Weighted clusters for the spin-1/2 Heisenberg model on the stacked kagome lattice, J = (1, 1)

Spins 1/2 sit on the infinite stacked kagome lattice (identical layers directly above each other). Its 3D cell has three sites (A1 to A3), and A2(0,1,0) is A2 shifted by (0,1,0) cells. Each cell's nine bonds form two symmetry classes:
class 1, J₁ = 1: A1–A2, A1–A2(0,1,0), A1–A3, A1–A3(−1,1,0), A2–A3, A2–A3(−1,0,0) (in a layer, making sheets)
class 2, J₂ = 1: A1–A1(0,0,1), A2–A2(0,0,1), A3–A3(0,0,1) (between layers, making chains)
H = Σ J Sᵢ·Sⱼ counts each bond once, with ħ = 1. Bound the ground-state energy per site, e.

Bounds are rounded outwards (lower ones down, upper ones up), and a tiny safety margin can shift even round values. Unless stated otherwise, gaps and percentages come from the printed numbers.

Let c₁, c₂ be the means of ⟨S·S⟩ over each class. Then e = 2c₁ + c₂. Adding angular momenta shows 4c₁ + 2c₂ ≥ −2 on a six-arm star (A1, A2, A3, A1(0,0,1), A1(0,0,−1), A2(0,1,0), A3(−1,1,0)). Multiplying by 0.5 gives e ≥ −1.0000.

Any state bounds e from above. These repeat a unit along the given cell vectors, perhaps with commuting or disjoint gates on top, so that interval arithmetic can evaluate them on the infinite lattice.
optimized unit | repeated by | e ≤
six unentangled spins | (1,0,0) (0,1,0) (0,0,2) | −0.5 + 10⁻⁶
six spins with 18 commuting gates exp(−iθSᶻSᶻ), one a bond, in local axes | (1,0,0) (0,1,0) (0,0,2) | −0.6358
one 12-site cluster | (1,0,0) (0,1,0) (0,0,4) | −0.6035
one 12-site cluster joined by four 3-site gates | (1,0,0) (0,1,0) (0,0,4) | −0.6428

For Anderson's cluster bound, spread one cell's total couplings, 6 for c₁ and 3 for c₂, over the matching terms in a cluster, to make an operator W. Averaged over its symmetry copies, ⟨W⟩ = 3e in the ground state, so e ≥ λ/3 for its lowest eigenvalue λ. The weights can be tuned, and other terms added with weights that cancel over equivalent places, since neither changes that average. These are six of 43 clusters tried with tuned weights, each the best trade-off of bound and simplicity in its size range, except II, picked as a weaker contrast:
I, a class-1 triangle with two of its twelve neighbours: A1, A2, A3, A2(0,0,1), A2(0,0,−1)
II, a square with two of its 14 neighbours: A1, A2, A2(0,0,1), A1(0,0,1), A3, A3(0,0,1)
III, A1 with its six neighbours: A1, A1(0,0,1), A1(0,0,−1), A2, A3, A2(0,1,0), A3(−1,1,0)
IV, a class-1 bond with its nine neighbours: A1, A2, A3, A3(−1,0,0), A3(−1,1,0), A1(0,−1,0), A2(0,1,0), A1(0,0,1), A1(0,0,−1), A2(0,0,1), A2(0,0,−1)
V, a class-1 triangle with ten of its twelve neighbours: A1, A2, A3, A2(0,0,1), A2(0,0,−1), A1(0,0,1), A1(0,0,−1), A3(0,0,1), A3(0,0,−1), A1(1,−1,0), A3(−1,1,0), A2(1,0,0), A2(0,1,0)
VI, a class-1 triangle with its twelve neighbours: A1, A2, A3, A1(0,0,1), A1(0,0,−1), A2(0,0,1), A2(0,0,−1), A3(0,0,1), A3(0,0,−1), A1(0,−1,0), A2(1,0,0), A2(0,1,0), A3(−1,0,0), A1(1,−1,0), A3(−1,1,0)

The table has certified lower bounds on e, with the number of free weights in brackets. The gap is from a row's best bound to the best trial state's energy, relative to that energy's magnitude, 0.6428.
cluster | sites | bonds by class | equal weights | tuned weights | added pair terms | added four-site terms | gap | seconds
I | 5 | 3+2 | −1.0001 | −0.8504 (1) | none free | none free | 32% | <0.1
II | 6 | 6+3 | −1.0176 | none free | none free | none free | 58% | <0.1
III | 7 | 6+2 | −1.0001 | −0.7828 (1) | none free | none free | 22% | <0.1
IV | 11 | 11+4 | −0.9742 | −0.7708 (5) | −0.7649 (10) | −0.7592 (52) | 18% | 3
V | 13 | 15+6 | −0.8733 | −0.7694 (7) | −0.7612 (17) | not run | 18% | 2
VI | 15 | 18+6 | −0.8865 | −0.7651 (3) | −0.7590 (4) | not run | 18% | 13
On VI, tuned weights close 50% of the gap from −0.8865 and added pair terms 2.5%. The 5 sites of I beat the 6 of II by 0.1672.

Number the sites of IV from 1 to 11. Each row's terms share its weight evenly.
for | terms | equal weight | mean in a ground state of that W | tuned weight
c₁ | 1–2 | 6/11 | −0.269 | 1.216
c₁ | 1–3, 2–3 | 12/11 | −0.101 | 1.817
c₁ | 1–5, 2–4 | 12/11 | 0.000 | 1.221
c₁ | 1–7, 2–6 | 12/11 | 0.000 | 1.221
c₁ | 4–6, 5–7 | 12/11 | −0.750 | 0.554
c₁ | 8–10, 9–11 | 12/11 | −0.477 | −0.029
c₂ | 1–8, 1–9, 2–10, 2–11 | 3 | −0.442 | 3
Equal weights let c₁ be −0.750 on 4–6 but 0.000 on the equivalent 1–5. Tuning gives these two terms the weights 0.28 and 0.61, and both means become −0.183 in a mixture of the tuned W's lowest states. For total Sᶻ = 1/2, 3/2, 5/2, 7/2, 9/2, W's lowest levels are −2.3127, −2.3127, −2.3111, −2.2761, −0.9445, and no other sector goes below the least of them. With these rounded weights, interval Cholesky factorization proves W ≥ −2.3128, so e ≥ −0.7710. The table's −0.7708 comes from a separate certificate, with the weights tuned to seven decimals.

That optimum still tells apart operators that the lattice makes equivalent. Added terms equalize the sets (a), (b) and (c) in turn.
set | added terms | mean just before its turn | weight
(a) | S·S on 1–10, 1–11, 2–8, 2–9 | 0.137 | −0.337
(a) | S·S on 3–8, 3–9, 3–10, 3–11 | 0.119 | −1.088
(a) | S·S on 4–10, 4–11, 5–8, 5–9 | 0.141 | 0.713
(a) | S·S on 6–10, 6–11, 7–8, 7–9 | 0.141 | 0.712
(b) | S·S on 1–6, 2–7 | 0.100 | 0.033
(b) | S·S on 3–4, 3–5 | 0.034 | −0.033
(c) | S·S on 1–4, 2–5 | 0.023 | 0.033
(c) | S·S on 3–6, 3–7 | −0.019 | −0.033
The seven earlier weights are now 1.18, 1.775, 1.302, 1.301, 0.263, 0.179, 3. With this rounding, W ≥ −2.2947, so e ≥ −0.7649, a gain of 0.0061. With unrounded weights, the three steps bring 83%, 13% and 4% of the gain.

The best lower bound is the table's entry for VI with added pair terms, whose certificate isn't printed. So −0.7590 ≤ e ≤ −0.6428, which is 0.1428 to 0.2590 below the unentangled state's −0.5. Diagonalizing 18 sites with periods (1,0,2) (1,−1,−2) (0,1,−2) gives an uncertified −0.7248.
uncertified mean | optimum of cluster VI | best trial state | difference × coefficient in e
c₁ | −0.1795 | −0.1623 | 0.0344
c₂ | −0.4000 | −0.3182 | 0.0818
The last column adds up to 0.1162, which is cluster VI's gap.

Retuning cluster V, without added terms, at other values of J₂ gives these bounds, beside its uncertified means:
J₂ | e ≥ | c₁ | c₂
0.25 | −0.5154 | −0.23 | −0.21
0.5 | −0.5834 | −0.21 | −0.32
0.75 | −0.6717 | −0.20 | −0.38
1.25 | −0.8729 | −0.17 | −0.42
1.5 | −0.9805 | −0.16 | −0.44
2 | −1.2035 | −0.15 | −0.45
Used as a trial state at another J₂, the original ground state has energy e + (c₂)(J₂ − 1), which can't be below that row's bound. Since e ≤ −0.6428, J₂ = 2 gives c₂ ≥ (−1.2035 + 0.6428)/1 ≥ −0.561 and J₂ = 0.25 gives c₂ ≤ (−0.5154 + 0.6428)/(−0.75) ≤ −0.169.